A sum of squares for an Ising model with transverse fields on some sites on an open chain of four sites

Each site has a spin ½ with Pauli matrices X, Y, Z, and a string is a product of these. Enclose the lowest eigenvalue E₀ of
  (a) H = −Z₁Z₂ − 2Z₂Z₃ − Z₃Z₄ − 3X₁ − X₃
  (b) H = 3Z₁Z₂ + 4Z₂Z₃ + 3Z₃Z₄ − 3X₂ − 2X₄
  (c) H = −3Z₁Z₂ − 3Z₂Z₃ − 3Z₃Z₄ − 2X₁ − 3X₃ − 2X₄

Bounds are rounded outwards (lower ones down, upper ones up). Unless stated otherwise, percentages come from the rounded numbers as printed.

(a) Giving each term its own lowest eigenvalue, E₀ ≥ −8. The aim is to write the energy as a constant plus squares A†A, whose means cannot be negative. In A†A, two strings with real coefficients leave a cross term only if they commute, and a relative factor i reverses that. Take
  A₁ = 3 − 3X₁ − iY₁Z₂
    A₁†A₁ = 19 − 18X₁ − 6Z₁Z₂
  A₂ = 2Z₂ − 3Z₃ + Z₄ + iY₃
    A₂†A₂ = 15 − 12Z₂Z₃ + 4Z₂Z₄ − 6Z₃Z₄ − 6X₃
Let W = A₁†A₁ + A₂†A₂, and compare it with the energy term by term:
operator | coefficient in W | in 6H
Z₁Z₂ | −6 | −6
Z₂Z₃ | −12 | −12
Z₃Z₄ | −6 | −6
X₁ | −18 | −18
X₃ | −6 | −6
Z₂Z₄ | 4 | 0
1 | 19 + 15 = 34 | 0
So 6H = W − 34 − 4Z₂Z₄. As ⟨W⟩ ≥ 0 and no string's mean exceeds 1 in size, E₀ ≥ (−34 − 4)/6 = −19/3 ≥ −6.3334.

For an upper bound, take these blocks side by side (unnormalized, with Z = 1 on ↑):
  3|↑⟩ + 4|↓⟩ on site 1, with ⟨X₁⟩ = 24/25, ⟨Z₁⟩ = −7/25
  |↓↑↓⟩ + 6|↓↓↓⟩ on sites 2, 3 and 4, with ⟨Z₂⟩ = −1, ⟨X₃⟩ = 12/37, ⟨Z₂Z₃⟩ = ⟨Z₃Z₄⟩ = 35/37
A term's mean is the product of its parts' means in the blocks. This gives ⟨H⟩ = −(−7/25)·(−1) − 2·(35/37) − 35/37 − 3·(24/25) − 12/37 = −5848/925 ≤ −6.3221.

Hence −6.3334 ≤ E₀ ≤ −6.3221, a gap of 0.18% of the trial energy's depth below the spectrum's mean (at 0). Numerically (uncertified) E₀ ≈ −6.3246, so the lower bound has 78% of the slack. Of the unrounded lower bound's slack in the ground state, in shares rounded to add up, the squares in turn hold 50%, 50%, and the leftover terms 0%.

(b) Term by term, E₀ ≥ −15. Take
  A₁ = 3 + 8Z₁Z₂ − 3iZ₁Y₂ + 4Z₁Z₃
    A₁†A₁ = 98 + 48Z₁Z₂ + 24Z₁Z₃ − 48X₂ + 64Z₂Z₃
  A₂ = 4 + 3Z₃Z₄ − 2X₄
    A₂² = 29 + 24Z₃Z₄ − 16X₄
Let W = A₁†A₁ + 2A₂²:
operator | in W | in 16H
Z₁Z₂ | 48 | 48
Z₂Z₃ | 64 | 64
Z₃Z₄ | 2·24 = 48 | 48
X₂ | −48 | −48
X₄ | 2·(−16) = −32 | −32
Z₁Z₃ | 24 | 0
1 | 98 + 2·29 = 156 | 0
So 16H = W − 156 − 24Z₁Z₃. Thus E₀ ≥ (−156 − 24)/16 = −45/4 = −11.25.

For an upper bound, take these blocks side by side:
  5|↓↑⟩ + |↓↓⟩ on sites 1 and 2, with ⟨X₂⟩ = 5/13, ⟨Z₂⟩ = 12/13, ⟨Z₁Z₂⟩ = −12/13
  3|↓↑⟩ + |↓↓⟩ on sites 3 and 4, with ⟨Z₃⟩ = −1, ⟨X₄⟩ = 3/5, ⟨Z₃Z₄⟩ = −4/5
This gives ⟨H⟩ = 3·(−12/13) + 4·(12/13)·(−1) + 3·(−4/5) − 3·(5/13) − 2·(3/5) = −729/65 ≤ −11.2153.

Hence −11.25 ≤ E₀ ≤ −11.2153, a gap of 0.31% of the trial energy's depth below the spectrum's mean (at 0). Numerically E₀ ≈ −11.2213, so the lower bound has 83% of the slack. The squares hold 32%, 68%, and the leftover terms 0%.

(c) Term by term, E₀ ≥ −16. Take
  A₁ = 6 − 12X₃ − 9iZ₂Y₃ − 2iZ₃Y₄
    A₁†A₁ = 265 − 144X₃ − 216Z₂Z₃ + 48Y₃Y₄
  A₂ = 4 − 3Z₁Z₂ − 2X₁
    A₂² = 29 − 24Z₁Z₂ − 16X₁
  A₃ = 3Z₃ − 3Z₄ − iY₃ + 2iY₄
    A₃†A₃ = 23 − 18Z₃Z₄ − 6X₃ − 12X₄ − 4Y₃Y₄
Let W = A₁†A₁ + 9A₂² + 12A₃†A₃:
operator | in W | in 72H
Z₁Z₂ | 9·(−24) = −216 | −216
Z₂Z₃ | −216 | −216
Z₃Z₄ | 12·(−18) = −216 | −216
X₁ | 9·(−16) = −144 | −144
X₃ | −144 + 12·(−6) = −216 | −216
X₄ | 12·(−12) = −144 | −144
Y₃Y₄ | 48 + 12·(−4) = 0 | 0
1 | 265 + 9·29 + 12·23 = 802 | 0
So 72H = W − 802. As ⟨W⟩ ≥ 0, E₀ ≥ −401/36 ≥ −11.1389.

For an upper bound, take these blocks side by side:
  |↑↓⟩ + 3|↓↓⟩ on sites 1 and 2, with ⟨X₁⟩ = 3/5, ⟨Z₂⟩ = −1, ⟨Z₁Z₂⟩ = 4/5
  |↑↑⟩ + |↑↓⟩ + 2|↓↑⟩ + 5|↓↓⟩ on sites 3 and 4, with ⟨X₃⟩ = 14/31, ⟨Z₃⟩ = −27/31, ⟨X₄⟩ = 22/31, ⟨Z₃Z₄⟩ = 21/31
This gives ⟨H⟩ = −3·(4/5) − 3·(−1)·(−27/31) − 3·(21/31) − 2·(3/5) − 3·(14/31) − 2·(22/31) = −1708/155 ≤ −11.0193.

Hence −11.1389 ≤ E₀ ≤ −11.0193, a gap of 1.1% of the trial energy's depth below the spectrum's mean (at 0). Numerically E₀ ≈ −11.0714, so the lower bound has 56% of the slack. The squares hold 22%, 29%, 49%.